The one-dimensional soft-Coulomb model of He₂⁺

Three electrons on a continuous line repel by w(r) = 1/√(r² + 1), in atomic units. Fixed nuclei of charges 2 and 2 at x = −0.5 and 0.5 attract each with v(x) = −2/√((x + 0.5)² + 1) − 2/√((x − 0.5)² + 1). E is the lowest doublet, and E′ the lowest quartet. Nuclear repulsion is not included.

Bounds, including those on v, orbital energies and Onsager's cost, are rounded outwards (lower ones down, upper ones up). Gaps and the percentage recovered come from the printed numbers.

Cutting the line at ±12 with Neumann conditions can only lower E, and v ≥ −0.333 outside. With one, two or three electrons out there, their repulsion dropped and the rest bounded as below, the energy is at least −5.268 − 0.333 = −5.601, −3.022 − 2 × 0.333 = −3.688 or −3 × 0.333 = −0.999. So a lower bound for |x| < 12 holds on the whole line, up to −5.601.

At the nuclei, v(0.5) = −2/√2 − 2 = −3.414. Inside the cuts, orbitals 1 to 8 have energies of at least −3.022, −2.026, −1.351, −0.955, −0.702, −0.538, −0.429, −0.360. Dropping w gives E ≥ −2 × 3.022 − 2.026 = −8.070.

Onsager: w is positive definite, so the three electrons with countercharges 1.2 and 1.2 at −0.5 and 0.5 have energy ≥ 0, self-terms included. In place of their repulsion, v becomes −0.8/√((x + 0.5)² + 1) − 0.8/√((x − 0.5)² + 1), at a cost of ½(3 + 1.2² + 1.2²)w(0) + 1.44w(1) ≤ 3.959. The new levels inside the cuts give E ≥ −2 × 1.099 − 0.577 − 3.959 = −6.734, recovering 70% of w's effect (about 1.91).

A preliminary trial state gives E ≤ −6.15. Bazley's inequality w ≥ P[P(w + c)⁻¹P]⁻¹P − c holds for any projection P and shift c > 0. If P keeps the orbital products with energy under the cutoff −6.15 + 3c, all others stay at or above −6.15, and a finite matrix gives the bound. Projected singly, the pairs in the orbitals (1,1,2), even or odd under exchange, would trade means for harmonic means:
pair | number | ⟨w⟩ | 1/⟨1/(w + 0.2)⟩ − 0.2
(1,1) even | 1 | 0.792 | 0.754
(1,2) odd | 1.5 | 0.650 − 0.101 ≈ 0.549 | 0.513
(1,2) even | 0.5 | 0.650 + 0.101 ≈ 0.751 | 0.701
First order is about −8.070 + 0.792 + 1.5 × 0.549 + 0.5 × 0.751 ≈ −6.079. The cutoff −5.55 keeps 23 doublets and gives −6.179. The best trial state's main configurations in the first eight orbitals have these uncertified weights.
orbitals | energy | in that matrix's lowest state | in the best trial state (hard-wall orbitals)
(1,1,2) | −2 × 3.022 − 2.026 = −8.070 | 0.9316 | 0.9258
(1,1,4) | −2 × 3.022 − 0.955 = −6.999 | 0.0458 | 0.0473
(1,2,3) | −3.022 − 2.026 − 1.351 = −6.399 | 0.0202 | 0.0230
(1,1,6) | −2 × 3.022 − 0.538 = −6.582 | 0.0012 | 0.0014
(1,2,5) | −3.022 − 2.026 − 0.702 = −5.750 | 0.0005 | 0.0006
(1,1,8) | −2 × 3.022 − 0.360 = −6.404 | 0.0003 | 0.0005
(2,2,4) | −2 × 2.026 − 0.955 = −5.007 | left out | 0.0003
all others | – | 0.0004 | 0.0011

Rayleigh–Ritz with walls at ±12 gives upper bounds, and gaps are relative to w's effect, 1.91.
c | cutoff | Neumann states | lower | upper | gap | time
0.2 | −5.55 | 23 | −6.179 | −6.157 | 1.2% | 30 ms
0.5 | −4.65 | 59 | −6.1669 | −6.1593 | 0.40% | 40 ms
1 | −3.15 | 228 | −6.1624 | −6.1601 | 0.12% | 70 ms
2 | −0.15 | 1373 | −6.16095 | −6.16061 | 0.018% | 0.95 s
With fewer states, Neumann cuts at ±2 give −6.442 inside but only −7.227 outside, and walls there give −5.512. Neumann cuts at ±5 give −6.164 inside and −6.059 outside, and walls there give −6.158. Altogether −6.16095 ≤ E ≤ −6.16061.

The same method encloses the other state.
state | bound without w (inside the cuts) | main orbitals and weight | lower | upper | minus E
lowest quartet | −6.399 | (1,2,3), 88% | −5.06002 | −5.05974 | [1.10059, 1.10121]

Moving the two nuclei gives:
distance | nuclear repulsion | that plus E | E′ − E
0.5 | 4w(0.5) = 3.5777 | [−2.79641, −2.79550] | [1.22017, 1.22184]
1 | 4w(1) = 2.828427 | [−3.33253, −3.33218] | [1.10059, 1.10121]
1.5 | 4w(1.5) = 2.2188 | [−3.6628, −3.6609] | [0.94490, 0.94740]
2.5 | 4w(2.5) = 1.4856 | [−3.8406, −3.8394] | [0.6583, 0.6609]
The total falls at each step outwards.